Closed-walk bounds for the Γ-matrix Kitaev model on a four-coordinated tetragonal net, K = (1, 1)

Spins 3/2, each with five anticommuting Hermitian matrices Γ that square to 1, sit on an infinite four-coordinated tetragonal net. Its 3D cell has eight sites (A1 to A8), and A2(0,0,1) is A2 shifted by (0,0,1) cells. Each cell's 16 bonds form two symmetry classes:
class 1, K₁ = 1: A1–A2, A1–A2(0,0,1), A3–A4, A3–A4(0,0,−1), A5–A6, A5–A6(0,0,1), A7–A8, A7–A8(0,0,−1) (making chains)
class 2, K₂ = 1: A1–A4(0,1,−1), A1–A5, A2–A3, A2–A6(1,0,−1), A3–A7(1,0,1), A4–A8, A5–A8(0,1,1), A6–A7 (making chains)
A site uses a different Γ for each of its bonds in H = Σ K ΓᵢΓⱼ. Bound the ground-state energy per site, e, without assuming a flux sector.

Bounds are rounded outwards (lower ones down, upper ones up), and any percentage after “over” down. Gaps come from the printed bounds.

Kitaev's mapping turns H into free Majorana fermions with conserved bond signs uᵢⱼ = −uⱼᵢ = ±1. For the best signs, e = −⟨|ε|⟩/2, averaged over the eigenvalues ε of Mᵢⱼ = iKuᵢⱼ. Row sums show |ε| ≤ 4. The moments μₙ = ⟨εⁿ⟩ count closed walks, and odd loops cancel against their reverses. Let w₁, w₂, w₃, w₄, w₅, w₆, w₇ be the mean product of iu around these loops, from −1 (π flux) to 1:
w₁: A1–A2–A3–A4–A3(0,0,1)–A2(0,0,1), eight hexagons a cell
w₂: A1–A2–A3–A4(0,0,−1)–A3(0,0,−1)–A7(1,0,0)–A6(1,0,0)–A2(0,0,1), eight octagons a cell
w₃: A1–A2–A3–A4–A8–A7(0,0,1)–A6(0,0,1)–A5, eight octagons a cell
w₄: A1–A2–A3–A7(1,0,1)–A6(1,0,1)–A2(0,0,2)–A1(0,0,1)–A2(0,0,1), eight octagons a cell
w₅: A1–A5–A6(0,0,1)–A5(0,0,1)–A1(0,0,1)–A4(0,1,0)–A3(0,1,0)–A4(0,1,−1), eight octagons a cell
w₆: A1–A2–A3–A4–A8–A7–A6–A5, four octagons a cell
w₇: A1–A5–A6–A5(0,0,−1)–A8(0,1,0)–A4(0,1,0)–A3(0,1,0)–A4(0,1,−1), four octagons a cell
With ΣK² = 4 at A1,
  μ₂ = 4
  μ₄ = 28
  μ₆ = 232 + 12w₁
  μ₈ = 2092 + 288w₁ + 16w₂ + 16w₃ + 16w₄ + 16w₅ + 8w₆ + 8w₇
  μ₁₀ = 19864 + 4860w₁ + 480w₂ + 480w₃ + 480w₄ + 480w₅ + 240w₆ + 240w₇ + 260v
where −1 ≤ v ≤ 1 averages the 104 further loops a cell that 10 steps can trace.

Cauchy–Schwarz gives e ≥ −√μ₂/2 ≥ −1.0000. An even polynomial that touches t = |ε| from above at 3/2 and 3 uses more:
  8019 + 6075t² − 432t⁴ + 16t⁶ − 13122t = (2t − 3)²(t − 3)²(99 + 36t + 4t²) ≥ 0.
Averaging gives 13122⟨|ε|⟩ ≤ 23935 + 192w₁, which is at most 24127, at w₁ = 1. So e ≥ −24127/26244 > −0.9194.

For a trial sector, take u = 1 along each bond as listed, but −1 on A1–A2(0,0,1), A3–A4, A5–A6(0,0,1), A7–A8(0,0,−1), A1–A4(0,1,−1) and A3–A7(1,0,1), repeated in every cell. Then w₁ = 1, w₂ = −1, w₃ = −1, w₄ = −1, w₅ = 1, w₆ = −1 and w₇ = −1, and this sector has μ₄ = 28 and μ₆ = 244. Hölder's inequality gives e ≤ −√(μ₂³/μ₄)/2 ≤ −0.7559, and polynomials under |ε| of degree 8, 12 and 32 give −0.8562, −0.8815 and −0.8994. An uncertified band sum is −0.9006.

Any even polynomial above |ε| on [0, 4] bounds e from below once every loop is given its worst flux. A linear program picks one of each degree, and Sturm's theorem checks it. An entry keeps the bound of an earlier polynomial, of the same or a lower degree, where that is higher. The last two columns describe the uncertified optimum, and like the gap they use the loop relations.
degree | loop types | e ≥ | with loop relations | relative gap to −0.8994 | touches at t | w₁, w₂, w₃, w₄
2 | 0 | −1.0000 | −1.0000 | 11% | 2.0 | –
4 | 0 | −0.9533 | −0.9533 | 6.0% | 1.7, 4.0 | –
6 | 1 | −0.9177 | −0.9177 | 2.0% | 1.3, 3.0 | 1
8 | 7 | −0.9149 | −0.9134 | 1.6% | 1.2, 2.9, 4.0 | 1, −1, −1, −1
10 | 17 | −0.9125 | −0.9066 | 0.80% | 1.0, 2.2, 3.2 | 1, −1, −1, −1
12 | 76 | −0.9125 | −0.9055 | 0.68% | 1.0, 2.1, 3.2, 4.0 | 1, −1, −1, −1
14 | 387 | −0.9125 | −0.9033 | 0.43% | 0.9, 1.8, 2.8, 3.3 | 1, −1, −1, −1
Two loops of type 1 merge into one of type 5, whose sign is their product. That relation requires 2w₁ − w₅ ≤ 1. Without the relations, the optimum at degree 8 has w₁ = 1 and w₅ = −1, which makes the left side 3.

The best lower bound is the table's entry for degree 14 with loop relations, from a separate polynomial that isn't printed. So −0.9033 ≤ e ≤ −0.8994. At degree 14 with the loop relations, w₁ ≤ 0.49 would force e ≥ −0.8992, so over 74% of those hexagons have zero flux; and w₂ ≥ −0.11 would force e ≥ −0.8993, so over 55% of those octagons have π flux; and w₃ ≥ 0.33 would force e ≥ −0.8993, so over 33% of those octagons have π flux. The 0.0039 between the bounds is too wide for this energy argument to fix the sign of w₃. Only w₁, w₂ and w₃ were tested in this way.